Sum-rule bounds on the Van Vleck susceptibility of H₃S⁺

H₃S⁺ has three equal bonds from S, spaced evenly about the z axis at the polar angle ∠HSz, one of them in the yz plane. It has S–H = 1.37 Å and ∠HSz = 58°. Ĥ is the Coulomb Hamiltonian of 8 electrons (10 more are frozen) in 8 orbitals: 4a₁² 2e⁴ 5a₁² of Hartree–Fock (RHF) in aug-cc-pVDZ, and the 4 virtual combinations spanning their coupled response to a magnetic field along z. Its rounded integrals define a finite-basis problem, not the continuum one. Energies are in Eh, with totals counted from E(RHF) = −398.975 Eh. The Fock levels are 4a₁ −1.332 (72% on S), 2e −0.893 (53% on S), 5a₁ −0.784 (87% on S), v₁ 0.027, v₂ 0.251 and v₃ 1.475. Percentages are uncertified weights of orbitals on sets of like atoms and, below, of vectors in excitations i → a of the RHF determinant (only the largest are listed).

ψ is the lowest of 900 ¹A′ states (in Cs). An excited state n, at ω above it, has strength s = |⟨n|L_z|ψ⟩|², with the electrons' angular momentum taken about the centre of nuclear charge. Bound ξ_zz = ½Σs/ω in atomic units, from the sums m_k = Σsωᵏ, which are expectation values in ψ, and a sharp floor under ω. Bounds are rounded outwards. Widths are taken from the printed bounds; other table entries, intermediate steps and diagnostics use unrounded values.

L_z takes ψ into 864 excited ¹A″ states, as 80% 2e → v₁, 7.4% 4a₁ → v₃ and 6.8% 5a₁ → v₃. The lowest (97% 5a₁ → v₁) has ω ≥ Δ = 0.492. Both ψ and Δ come from an untimed diagonalization, and are then verified. The sums are m₀ = 3.04157, m₁ = 2.44584, m₂ = 2.89129 and m₃ = 4.95988. Putting every ω at Δ gives Unsöld's ξ_zz ≤ ½m₀/Δ = 1.5208/0.492 ≈ 3.10. The mean is a₁ = m₁/m₀ = 0.80414, so by convexity ξ_zz ≥ 1.5208/0.80414 ≈ 1.89. With the variance b₁² = m₂/m₀ − a₁² ≈ 0.30396, the worst case is a 2×2 matrix with elements a₁, b₁ and a* that has one level at Δ. That needs a* = 0.492 + 0.30396/(0.80414 − 0.492) ≈ 1.466, so ξ_zz ≤ 1.5208/(0.80414 − 0.30396/1.466) ≈ 2.55. From m₃ the true element is a₂ ≈ 2.046, and 1.5208/(0.80414 − 0.30396/2.046) ≈ 2.319 is a lower bound again. In general the sums through m_2k fix k Lanczos steps, and ξ_zz = ½m₀/(a₁ − b₁²/(a₂ − b₂²/…)). As the derivatives of 1/ω alternate in sign, this is too low when cut off after a_k (Gauss), and too high when closed by the a* that puts a pole at Δ (Radau):
k | a_k | b_k | a* | ξ_zz ≥ | ≤ | width/middle
1 | 0.8041 | 0.5513 | 1.466 | 1.89 | 2.55 | 30%
2 | 2.046 | 0.3870 | 0.7502 | 2.319 | 2.379 | 2.6%
3 | 2.197 | 0.7386 | 0.8689 | 2.3380 | 2.3459 | 0.34%
4 | 2.609 | 1.323 | 1.497 | 2.3400 | 2.3421 | 0.090%
5 | 3.492 | 1.454 | 1.552 | 2.34061 | 2.34115 | 0.023%

The 5 steps take 2 ms. At k = 2, Gauss puts the rounded strengths 2.658 at 0.595 and 0.384 at 2.255, and Radau 1.490 at 0.492, 1.221 at 0.770 and 0.330 at 2.338. The uncertified spectrum's main lines are 2.51 at 0.576 (99% 2e → v₁), 0.0742 at 0.798 (96% 5a₁ → v₂) and 0.208 at 1.957 (96% 5a₁ → v₃). Radau's pole at Δ gives 64% of its bound, but that level is dark. The upper side has 64% of the unrounded slack.

For comparison, coupled Hartree–Fock with all electrons and all of aug-cc-pVDZ gives ξ_zz = 2.44 (uncertified). Adding the diamagnetic term −¼⟨Σ(x² + y²)⟩ = −7.18726 of all electrons to the last row puts the magnetizability along z, in this space and about this origin, in [−4.847, −4.846].

Changing S–H from 1.37 Å, with new orbitals:
S–H | Δ | m₀ | a₁ | b₁ | ξ_zz at k = 1 | at k = 5
1.20 Å | 0.527 | 2.802 | 0.8668 | 0.554 | [1.61, 2.15] | [1.94125, 1.94149]
1.60 Å | 0.439 | 3.310 | 0.7333 | 0.564 | [2.25, 3.16] | [2.9535, 2.9551]
1.80 Å | 0.385 | 3.529 | 0.6826 | 0.584 | [2.58, 3.84] | [3.6136, 3.6170]
2.20 Å | 0.256 | 3.967 | 0.6143 | 0.629 | [3.22, 6.14] | [5.588, 5.607]

So ξ_zz rises at each step from 1.20 Å to 2.20 Å.